Bose–Bose mixture on the ladder with unequal legs at filling 1/2 + 1/2

Each site of the infinite ladder with unequal legs (one leg of A sites and one of B sites) holds any number of bosons a and b, with n = n_a + n_b. An A site (1/2 of all) has 2 AA bonds and 1 rung bond, and a B site has 2 BB bonds and 1 rung bond.
H = −Σ_AA K_ij − ¼ Σ_BB K_ij − 3 Σ_rung K_ij + Σ u_i, with K_ij = a_i†a_j + b_i†b_j + h.c. and u = 4n_a(n_a − 1) + 4n_b(n_b − 1) + 16n_a n_b, to which B sites add 6n.
Bound e, the lowest energy per site at mean density ⟨n_a⟩ = 1/2 and ⟨n_b⟩ = 1/2.

Bounds and percentage ranges are rounded outwards (lower ends down, upper ends up). Gaps and other percentages come from the printed numbers.

Anderson's bound writes H as a sum of overlapping cluster Hamiltonians h, each at least its lowest level. A chemical potential handles the density: replacing u by v = u − 2.5n shifts e by −2.5. Each h conserves N = Σ n, so small N can be diagonalized (levels at or near the minimum are rounded down, to certified floors). For the tail of large N, h is bounded by a sum of one-site floors, since ±K_ij ≤ n_i + n_j, and minimizing over the composition gives u ≥ 4n² − 4n before the shift on B.
An AA bond has h = −K₁₂ + 0.2(v₁ + v₂). On |a, b⟩, |ab, 0⟩ (symmetrized) it is [−1, −2; −2, 2.2]. For N = 0…4 the lowest levels, with their (N_a, N_b), are 0, −1.5 (1, 0), −2.354 (2, 0), −2.4241 (3, 0), −1.728 (4, 0). For whole n the floor is 0.8n² − 2.3n ≥ 2n − 5.7 on each end, so h ≥ 2N − 11.4, which is at least −1.4 from N = 5 on.
A BB bond has h = −¼K₁₂ + (1/14)(v₁ + v₂). On |a, b⟩, |ab, 0⟩ (symmetrized) it is [1/2, −1/2; −1/2, 23/14]. For N = 0…2 the lowest levels, with their (N_a, N_b), are 0, −0.0001 (1, 0), 0.21 (2, 0). For whole n the floor is (2/7)n² − (2/7)n ≥ 0 on each end, so h ≥ 0 for all N.
A rung bond, from A to B, has h = −3K₁₂ + 0.6v₁ + (6/7)v₂. On |0, ab⟩, |b, a⟩, |a, b⟩, |ab, 0⟩ it is [138/7, −3, −3, 0; −3, 3/2, 0, −3; −3, 0, 3/2, −3; 0, −3, −3, 6.6]. For N = 0…3 the lowest levels, with their (N_a, N_b), are 0, −3 (1, 0), −3.2118 (2, 0), −0.878 (3, 0). For whole n the floor is 2.4n² − 6.9n ≥ 5n − 14.2 on A and (24/7)n² − (24/7)n ≥ 5n − 5 on B, so h ≥ 5N − 19.2, which is at least 0.8 from N = 4 on.
So e ≥ 2.5 + 1/2 × (−2.4241) + 1/2 × (−0.0001) + 1/2 × (−3.2118) ≥ −0.318.

For the star of bonds around an A site, let h be 0.78u − 3.37n at the centre, plus the mean of 0.17u − 0.43n − K over its 2 AA neighbours, plus 0.77u − 2.86n − 2.64K for its rung neighbour. For N = 0…10 the lowest levels, with their (N_a, N_b), are 0, −4.583 (1, 0), −5.944 (2, 0), −6.597 (3, 0), −6.949 (4, 0), −6.9554 (5, 0), −6.653 (6, 0), −6.035 (7, 0), −5.107 (8, 0), −3.87 (9, 0), −2.323 (10, 0). For whole n the floor is 3.12n² − 10.13n ≥ 1.4n − 10.58 on the centre, 0.34n² − 1.055n ≥ 1.4n − 4.38 on each of 2 tips and 3.08n² − 3.96n ≥ 1.4n − 2.28 on one tip, so h ≥ 1.4N − 21.62, which is at least −6.22 from N = 11 on.
For the star of bonds around a B site, let h be 0.19u − 0.89n at the centre, plus the mean of 0.04u − 0.2n − 0.25K over its 2 BB neighbours, plus 0.05u − 0.15n − 0.36K for its rung neighbour. For N = 0…9 the lowest levels, with their (N_a, N_b), are 0, −0.383 (1, 0), −0.56 (2, 0), −0.628 (3, 0), −0.6375 (4, 0), −0.579 (5, 0), −0.455 (6, 0), −0.269 (7, 0), −0.017 (8, 0), 0.298 (9, 0). For whole n the floor is 0.76n² − 1.12n ≥ 0.4n − 0.76 on the centre, 0.08n² − 0.185n ≥ 0.4n − 1.06 on each of 2 tips and 0.2n² − 0.71n ≥ 0.4n − 1.53 on one tip, so h ≥ 0.4N − 4.41, which is at least −0.41 from N = 10 on.
The stars add up to H with u replaced by u − 3.95n, so e ≥ 3.95 + 1/2 × (−6.9554) + 1/2 × (−0.6375) ≥ 0.153.

Trial states bound e from above. The best Gutzwiller product of one-site states that was found without phase separation has probabilities P(0), P(1), … ≈ 0.072, 0.566, 0.329, 0.032, 0.001, <0.001, … with |⟨a⟩| = 0.66 and |⟨b⟩| = 0.66 on A, and 0.384, 0.557, 0.058, 0.001, <0.001, … with |⟨a⟩| = 0.51 and |⟨b⟩| = 0.51 on B. From its unrounded amplitudes, on-site energy 4.33 and hopping −3.05 give e ≤ 1.280. Products of clusters of 2 sites, holding all the rung bonds, give 0.810. Matrix-product states of bond dimension 2, 4 and 8 give 0.999, 0.374 and 0.364. Separating the species, each at density 1, in a matrix-product state, gives 1/2 × 0.317 + 1/2 × 0.317, or e ≤ 0.317.

In the table, a cluster's bonds first have equal weights within a class, each with its share of its ends. Then each u, n_a, n_b and bond gets its own weight. The chemical potential is optimized for every entry. Sectors up to the listed N (lower for a row's smaller clusters) are certified one by one, on symmetric states, which hold the lowest level by Perron–Frobenius. Gaps from the reweighted bounds to 0.317 are relative to T = 3.71, the size of the hopping energy in the phase-separated state.
clusters | sites | N ≤ | states in the largest sector | e ≥ (equal) | e ≥ (reweighted) | gap | seconds
bonds | 2, 2, 2 | 18 | 100 | −0.318 | −0.232 | 15% | 2
pairs of adjacent bonds of one class + rung bonds | 3, 3, 2 | 8 | 117 | −0.223 | −0.169 | 13% | 0.7
stars | 4, 4 | 10 | 1640 | 0.065 | 0.158 | 4.3% | 5
4-rings | 4 | 10 | 1568 | 0.114 | 0.114 | 5.5% | 0.9

Once averaged over the lattice's symmetries, a state has the same ⟨n⟩, ⟨u⟩ and ⟨K⟩ throughout each class, and reweighting exploits that. The optimum of the equally weighted stars has these uncertified averages:
part | averages | its best share of the class's u or K
α: 1 A site of degree 3 | ⟨n⟩ = 1.40, ⟨u⟩ = 4.16 | 0.78
β: 2 A sites of degree 1 | ⟨n⟩ = 1.46, ⟨u⟩ = 4.35 | 0.17
γ: 1 B site of degree 1 | ⟨n⟩ = 0.68, ⟨u⟩ = 4.61 | 0.76
2 AA bonds α–β | ⟨K⟩ = 2.42 | 1.00
1 rung bond α–γ | ⟨K⟩ = 1.79 | 0.88
δ: 1 B site of degree 3 | ⟨n⟩ = 0.63, ⟨u⟩ = 4.06 | 0.19
ε: 2 B sites of degree 1 | ⟨n⟩ = 0.02, ⟨u⟩ = 0.11 | 0.05
ζ: 1 A site of degree 1 | ⟨n⟩ = 1.33, ⟨u⟩ = 3.01 | 0.05
2 BB bonds δ–ε | ⟨K⟩ = 0.22 | 1.00
1 rung bond δ–ζ | ⟨K⟩ = 1.71 | 0.12
After reweighting, ⟨u⟩ = 3.74 on A sites, ⟨u⟩ = 4.19 on B sites, ⟨K⟩ = 2.19 on AA bonds, ⟨K⟩ = 1.72 on rung bonds and ⟨K⟩ = 1.08 on BB bonds. Leaving the weights of n, of u or of the bonds unoptimized gives 0.123, 0.095 or 0.126. With all weights free, also making equivalent sites agree on every P(n) up to n = 4 gives 0.159. Thus 0.159 ≤ e ≤ 0.317, and the Gutzwiller bound is too high by 25% to 31% of T.

With the hopping scaled by s, using reweighted 4-rings:
s | e ≥ | Gutzwiller e ≤
1/4 | 2.664 | 2.973
1/2 | 1.925 | 2.590
3/4 | 1.051 | 1.997
5/4 | −0.861 | 0.482
3/2 | −1.861 | −0.373
2 | −3.905 | −2.195
As e is concave in s, the true hopping energy at s = 1 is at least (−3.905 − 0.317)/1 = −4.222 and at most (0.317 − 1.925)/0.5 = −3.216.